Magnetization curves of an Ising model on the bcc lattice, with J₁, J₂, J₃, J₄ and J₅

The infinite bcc lattice consists of the integer points (x, y, z) with all three coordinates even or all odd, with metric R² = x² + y² + z². Each site has a spin σ = ±1, and H = Σ J σᵢσⱼ, counting each pair once, with couplings labelled by symmetry class.

class | R² | example | pairs per site
1 | 3 | (0,0,0) to (1,1,1) | 4
2 | 4 | (0,0,0) to (2,0,0) | 3
3 | 8 | (0,0,0) to (2,2,0) | 6
4 | 11 | (0,0,0) to (3,1,1) | 12
5 | 12 | (0,0,0) to (2,2,2) | 4

Bound the least energy per site E₀ at each magnetization M from 0 to 1, for (J₁, J₂, J₃, J₄, J₅) = (12, −6, 1, −5, 5), (10, −5, 3, 1, 2), (6, 6, 3, −5, −6) and (10, 6, 1, 1, −1).

With spatial averages M = ⟨σ⟩ and C = ⟨σᵢσⱼ⟩, the energy per site is E = 4J₁C₁ + 3J₂C₂ + 6J₃C₃ + 12J₄C₄ + 4J₅C₅. An inequality that holds in every state of a small cluster can be averaged over all the cluster's symmetry images. That makes it a linear constraint on these moments in any configuration, periodic or not. Below, a, b, c, … are the values on a cluster's sites, in order, and brackets give the classes of their pairs. Coexisting domains of two structures attain the chord between their points (M, E). Kanamori's method proves a chord to be E₀ by writing E minus the chord as a sum of nonnegative terms.

For (12, −6, 1, −5, 5), E = 48C₁ − 18C₂ + 6C₃ − 60C₄ + 20C₅. A search of periodic cells suggests these structures, with moments (M, C₁, C₂, C₃, C₄, C₅):
I: σ = −1 only where 3x − z ≡ 0, 2 mod 8 (4-site cell); (0, −1/2, 1/3, 0, 1/6, 0); E = −40
II: σ = −1 only where z ≡ 0 mod 3 (3-site cell, C11b order); (1/3, −1/3, 5/9, 1/9, 1/9, −1/3); E = −116/3
III: σ = +1 everywhere; (1, 1, 1, 1, 1, 1); E = −4

On the triangle a (−2,0,0), b (0,0,0), c (1,1,1) [bc in class 1; ab in 2; ac in 4], ⟨(b+c−a)²⟩ = 3 + 2C₁ − 2C₂ − 2C₄ ≥ 1, as the sum is odd, so L₁ = 1 + C₁ − C₂ − C₄ ≥ 0.
On the straight row a (0,0,0), b (1,1,1), c (2,2,2) [ab, bc in 1; ac in 5], (a+b+c)² ≥ 1 gives L₂ = 1 + 2C₁ + C₅ ≥ 0.
On the centred tetrahedron a (0,0,0), b (2,2,0), c (1,1,1), d (2,0,2), e (0,2,2) [ac, bc, cd, ce in 1; ab, ad, ae, bd, be, de in 3], ⟨(a+b+2c+d+e−1)²⟩ = 9 − 12M + 16C₁ + 12C₃ ≥ 1, so L₃ = 2 − 3M + 4C₁ + 3C₃ ≥ 0.
On a (0,0,−2), b (0,−2,0), c (−2,0,0), d (0,0,0), e (1,1,1) [de in 1; ad, bd, cd in 2; ab, ac, bc in 3; ae, be, ce in 4], ⟨(a+b+c−d−e)²⟩ = 5 + 2C₁ − 6C₂ + 6C₃ − 6C₄ ≥ 1, so L₄ = 2 + C₁ − 3C₂ + 3C₃ − 3C₄ ≥ 0.
On a (1,1,−1), b (−2,0,0), c (0,0,0), d (1,−1,1), e (0,2,2) [ac, cd in 1; bc in 2; ad, ce in 3; ab, ae, bd, de in 4; be in 5], ⟨(a−b+c+d−e)²⟩ = 5 + 4C₁ − 2C₂ − 8C₄ + 2C₅ ≥ 1, so L₅ = 2 + 2C₁ − C₂ − 4C₄ + C₅ ≥ 0.
Chord I–II is exact, as E − (4M − 40) = 2L₁ + 6L₂ + (4/3)L₃ + (2/3)L₄ + 14L₅ ≥ 0.
On (0,0,0), (2,2,2) [in class 5], L₆ = ⟨(1−a)(1−b)⟩ = 1 − 2M + C₅ ≥ 0.
On (0,0,0), (1,1,1) [in class 1], L₇ = ⟨(1−a)(1−b)⟩ = 1 − 2M + C₁ ≥ 0.
On a (0,0,0), b (1,1,1), c (3,1,1), d (0,2,2) [ab, bd in 1; bc in 2; ad in 3; ac, cd in 4], ⟨(a+b−c+d−1)²⟩ = 5 − 4M + 4C₁ − 2C₂ + 2C₃ − 4C₄ ≥ 1, so L₈ = 2 − 2M + 2C₁ − C₂ + C₃ − 2C₄ ≥ 0.
Chord II–III is exact, as E − (52M − 56) = 12L₅ + 8L₆ + 12L₇ + 6L₈ ≥ 0.

So in a field, with energy E − hM, M = 0 for 0 < h < 4, M = 1/3 for 4 < h < 52 and M = 1 for h > 52. A linear program at fixed M also bounds E₀, starting from the range that the one-site moment leaves each term alone (Fréchet's inequalities). The table gives its bound at the M of I and II as larger clusters are admitted, and the worst gap there, relative to the 40 by which I beats a random arrangement with the same M, which has E = 0.

M | 0 | 1/3 | gap
each term alone (Fréchet) | −152 | −308/3 | 280%
plus L on ≤ 3 sites | −86 | −236/3 | 115%
plus L on ≤ 4 sites | −80 | −212/3 | 100%
plus L on ≤ 5 sites | −40 | −116/3 | 0

For (10, −5, 3, 1, 2), E = 40C₁ − 15C₂ + 18C₃ + 12C₄ + 8C₅. The candidates are:
IV: σ = −1 only where x ≡ 0 mod 2 (2-site cell, B2 order); (0, −1, 1, 1, −1, 1); E = −41
II: M = 1/3, E = −21
V: σ = −1 only where z ≡ 0 mod 4 (4-site cell); (1/2, 0, 2/3, 1/3, 0, 0); E = −4
VI: σ = −1 only at (0,0,0), with periods (2,0,0), (0,4,0), (0,0,4) (8-site cell); (3/4, 1/2, 2/3, 1/2, 1/2, 1/2); E = 29
III: M = 1, E = 63

On (0,0,0), (2,0,0), (0,2,0) [ab, ac in 2; bc in 3], (b+c−a)² ≥ 1 gives L₉ = 1 − 2C₂ + C₃ ≥ 0.
On the tetrahedron a (1,1,−1), b (0,2,0), c (−1,−1,1), d (2,0,2) [ab in 1; ad, bc, cd in 4; ac, bd in 5], ⟨(a+b+c+d−1)²⟩ = 5 − 8M + 2C₁ + 6C₄ + 4C₅ ≥ 1, so L₁₀ = 2 − 4M + C₁ + 3C₄ + 2C₅ ≥ 0.
On the rhombus a (1,−1,−1), b (0,0,0), c (2,0,0), d (1,1,1) [ab, ac, bd, cd in 1; bc in 2; ad in 3], ⟨(a+b+c+d−1)²⟩ = 5 − 8M + 8C₁ + 2C₂ + 2C₃ ≥ 1, so L₁₁ = 2 − 4M + 4C₁ + C₂ + C₃ ≥ 0.
Chord IV–II is exact, as E − (60M − 41) = 8L₇ + 11L₉ + 4L₁₀ + 7L₁₁ ≥ 0.
On the tetrahedron a (0,0,0), b (2,0,0), c (0,2,0), d (0,0,2) [ab, ac, ad in 2; bc, bd, cd in 3], ⟨(b+c+d−a−1)²⟩ = 5 − 4M − 6C₂ + 6C₃ ≥ 1, so L₁₂ = 2 − 2M − 3C₂ + 3C₃ ≥ 0.
On a (1,1,−1), b (0,0,0), c (0,2,0), d (−1,−1,1), e (2,0,2) [ab, ac, bd in 1; bc in 2; be in 3; ae, cd, de in 4; ad, ce in 5], ⟨(a+b+c+d+e−2)²⟩ = 9 − 20M + 6C₁ + 2C₂ + 2C₃ + 6C₄ + 4C₅ ≥ 1, so L₁₃ = 4 − 10M + 3C₁ + C₂ + C₃ + 3C₄ + 2C₅ ≥ 0.
Chord II–V is exact, as E − (102M − 55) = 33L₇ + (5/2)L₁₀ + (11/2)L₁₂ + (3/2)L₁₃ ≥ 0.
On (0,0,0), (3,1,1) [in class 4], L₁₄ = ⟨(1−a)(1−b)⟩ = 1 − 2M + C₄ ≥ 0.
On (0,0,0), (2,2,0) [in class 3], L₁₅ = ⟨(1−a)(1−b)⟩ = 1 − 2M + C₃ ≥ 0.
On a (1,1,−1), b (0,0,0), c (2,2,0), d (1,−1,1), e (−1,1,1), f (2,0,2), g (0,2,2), add these lines, whose means follow the arrows:
  −4(a + b + c + d + e + f + g) → −28M
  ab + ac + bd + be + df + eg → 6C₁
  ad + ae + bc + bf + bg + cf + cg + de + fg → 9C₃
  af + ag + cd + ce + dg + ef → 6C₄
Over 2⁷ states the least sum is −11, so L₁₆ = 11 − 28M + 6C₁ + 9C₃ + 6C₄ ≥ 0.
Chord V–VI is not proved: E − (132M − 491/7) = 8L₆ + (268/7)L₇ + 5L₁₂ + (72/7)L₁₄ + (3/7)L₁₅ + (2/7)L₁₆ ≥ 0 falls 1/7 short, at moments (5/7, 3/7, 13/21, 3/7, 3/7, 3/7) for which no structure was found.
Chord VI–III is exact, as E − (136M − 73) = 8L₆ + 40L₇ + 5L₁₂ + 12L₁₄ + 3L₁₅ ≥ 0.
So M = 0 for 0 < h < 60, M = 1/3 for 60 < h < 102 and M = 1 for h > 136. This leaves out the structures next to an unproved chord. At M = 0 the linear program's bound, with Fréchet's inequalities always kept, drops from −41 to −91/2 without L₉, −42 without L₁₀ and −89/2 without L₁₁. No other single L matters there.

For (6, 6, 3, −5, −6), E = 24C₁ + 18C₂ + 18C₃ − 60C₄ − 24C₅. The candidates are:
VII: σ = −1 only where x − z ≡ 0 mod 4 (2-site cell); (0, 0, −1/3, −1/3, 0, 1); E = −36
VIII: σ = −1 only at (0,0,0), with periods (1,1,1), (−1,3,−1), (−1,−1,3) (4-site cell); (1/2, 1/4, 0, 0, 1/4, 1); E = −33
III: M = 1, E = −24

On (−2,0,0), (1,1,1), (0,2,2) [bc in 1; ab in 4; ac in 5], (b+c−a)² ≥ 1 gives L₁₇ = 1 + C₁ − C₄ − C₅ ≥ 0.
On a (0,0,0), b (2,2,0), c (−1,1,1), d (0,0,2), e (2,2,2) [ac, cd in 1; ad, be in 2; ab, de in 3; bc, ce in 4; ae, bd in 5], ⟨(a−b+c+d−e)²⟩ = 5 + 4C₁ + 4C₂ − 4C₃ − 4C₄ − 4C₅ ≥ 1, so L₁₈ = 1 + C₁ + C₂ − C₃ − C₄ − C₅ ≥ 0.
On a (−1,−1,−1), b (2,0,0), c (0,2,0), d (1,1,1), e (0,0,2) [bd, cd, de in 1; bc, be, ce in 3; ab, ac, ae in 4; ad in 5], ⟨(b+c+d+e−a)²⟩ = 5 + 6C₁ + 6C₃ − 6C₄ − 2C₅ ≥ 1, so L₁₉ = 2 + 3C₁ + 3C₃ − 3C₄ − C₅ ≥ 0.
On a (−1,−1,−1), b (0,0,0), c (2,0,0), d (0,2,0), e (1,1,1), f (0,0,2) [ab, be, ce, de, ef in 1; bc, bd, bf in 2; cd, cf, df in 3; ac, ad, af in 4; ae in 5], ⟨(b+c+d+e+f−a−1)²⟩ = 7 − 8M + 6C₁ + 6C₂ + 6C₃ − 6C₄ − 2C₅ ≥ 1, so L₂₀ = 3 − 4M + 3C₁ + 3C₂ + 3C₃ − 3C₄ − C₅ ≥ 0.
On a (0,0,0), b (2,2,0), c (1,−1,1), d (−1,1,1), e (0,0,2), f (2,2,2) [ac, ad, ce, de in 1; ae, bf in 2; ab, cd, ef in 3; bc, bd, cf, df in 4; af, be in 5], ⟨(a−b+c+d+e−f−1)²⟩ = 7 − 4M + 8C₁ + 4C₂ − 2C₃ − 8C₄ − 4C₅ ≥ 1, so L₂₁ = 3 − 2M + 4C₁ + 2C₂ − C₃ − 4C₄ − 2C₅ ≥ 0.
On a (0,0,0), b (2,0,0), c (0,2,0), d (3,1,1), e (1,3,1), f (0,0,2), g (1,1,3), add:
  −(bd + ce + fg) → −3C₁
  ab + ac + af → 3C₂
  bc + bf + cf + de + dg + eg → 6C₃
  −(ad + ae + ag + be + bg + cd + cg + df + ef) → −9C₄
Over 2⁷ states the least sum is −3, so L₂₂ = 1 − C₁ + C₂ + 2C₃ − 3C₄ ≥ 0.
Chord VII–VIII is not proved: E − (6M − 264/7) = (96/7)L₁₇ + (45/14)L₁₈ + (12/7)L₁₉ + (3/14)L₂₀ + (18/7)L₂₁ + 9L₂₂ ≥ 0 falls 12/7 short, at moments (1/7, −1/14, −1/7, −1/7, 3/14, 5/7) for which no structure was found.
Chord VIII–III is exact, as E − (18M − 42) = (9/2)L₁₅ + 15L₁₇ + (9/2)L₂₁ + 9L₂₂ ≥ 0.
So M = 1 for h > 18. This leaves out the structures next to an unproved chord. At M = 0 the linear program's bound drops from −75/2 to −528/13 without L₁₇, −153/4 without L₁₈, −1119/29 without L₁₉, −1176/31 without L₂₁ and −72 without L₂₂. No other single L matters there.

For (10, 6, 1, 1, −1), E = 40C₁ + 18C₂ + 6C₃ + 12C₄ − 4C₅. The candidates are:
IV: M = 0, E = −32
IX: σ = −1 only at (0,0,0), (2,0,0), (0,2,0), with periods (2,2,2), (2,−2,2), (−2,2,2) (8-site cell); (1/4, −1/2, 1/2, 1/2, −1/2, 1); E = −18
X: σ = −1 only at (0,0,0), with periods (0,2,0), (2,0,2), (2,0,−2) (4-site cell); (1/2, 0, 1/3, 1/3, 0, 1); E = 4
XI: σ = −1 only at (0,0,0), with periods (2,2,2), (2,−2,2), (−2,2,2) (8-site cell); (3/4, 1/2, 1/2, 1/2, 1/2, 1); E = 34
III: M = 1, E = 72

On the tetrahedron a (0,0,0), b (2,0,0), c (1,−1,1), d (1,1,1) [ac, ad, bc, bd in 1; ab, cd in 2], ⟨(a+b+c+d−1)²⟩ = 5 − 8M + 8C₁ + 4C₂ ≥ 1, so L₂₃ = 1 − 2M + 2C₁ + C₂ ≥ 0.
On the tetrahedron a (0,0,0), b (3,1,1), c (1,3,1), d (0,0,2) [ad in 2; bc in 3; ab, ac, bd, cd in 4], ⟨(a+b+c+d−1)²⟩ = 5 − 8M + 2C₂ + 2C₃ + 8C₄ ≥ 1, so L₂₄ = 2 − 4M + C₂ + C₃ + 4C₄ ≥ 0.
Chord IV–IX is exact, as E − (56M − 32) = 4L₇ + 3L₁₁ + 12L₂₃ + 3L₂₄ + 4(1 − C₅) ≥ 0.
On a (−1,1,−1), b (1,1,−1), c (0,0,0), d (2,0,0), e (0,2,0), f (2,2,0), g (−1,1,1), k (1,1,1), add:
  −3(a + b + c + d + e + f + g + k) → −24M
  ac + ae + bc + bd + be + bf + cg + ck + dk + eg + ek + fk → 12C₁
  ab + ag + bk + cd + ce + df + ef + gk → 8C₂
  ak + bg + cf + de → 4C₃
  ad + af + dg + fg → 4C₄
Over 2⁸ states the least sum is −8, so L₂₅ = 2 − 6M + 3C₁ + 2C₂ + C₃ + C₄ ≥ 0.
Chord IX–X is exact, as E − (88M − 40) = 14L₇ + 6L₁₄ + 2L₁₈ + 8L₂₅ + 2(1 − C₅) ≥ 0.
On the sites of L₂₅, add:
  −5(a + b + c + d + e + f + g + k) → −40M
  ac + ae + bc + bd + be + bf + cg + ck + dk + eg + ek + fk → 12C₁
  ab + ag + bk + cd + ce + df + ef + gk → 8C₂
  ak + bg + cf + de → 4C₃
  ad + af + dg + fg → 4C₄
Over 2⁸ states the least sum is −16, so L₂₆ = 4 − 10M + 3C₁ + 2C₂ + C₃ + C₄ ≥ 0.
Chord X–XI is exact, as E − (120M − 56) = 14L₇ + 6L₁₄ + 2L₁₈ + 8L₂₆ + 2(1 − C₅) ≥ 0.
On (0,0,0), (2,0,0) [in class 2], L₂₇ = ⟨(1−a)(1−b)⟩ = 1 − 2M + C₂ ≥ 0.
Chord XI–III is exact, as E − (152M − 80) = 40L₇ + 12L₁₄ + 6L₁₅ + 18L₂₇ + 4(1 − C₅) ≥ 0.
So M = 0 for 0 < h < 56, M = 1/4 for 56 < h < 88, M = 1/2 for 88 < h < 120, M = 3/4 for 120 < h < 152 and M = 1 for h > 152. At M = 0 the linear program's bound drops from −32 to −104/3 without L₂₄. No other single L matters there.

The searches whose results were kept took 0.6 s, with candidate clusters and inequalities already listed.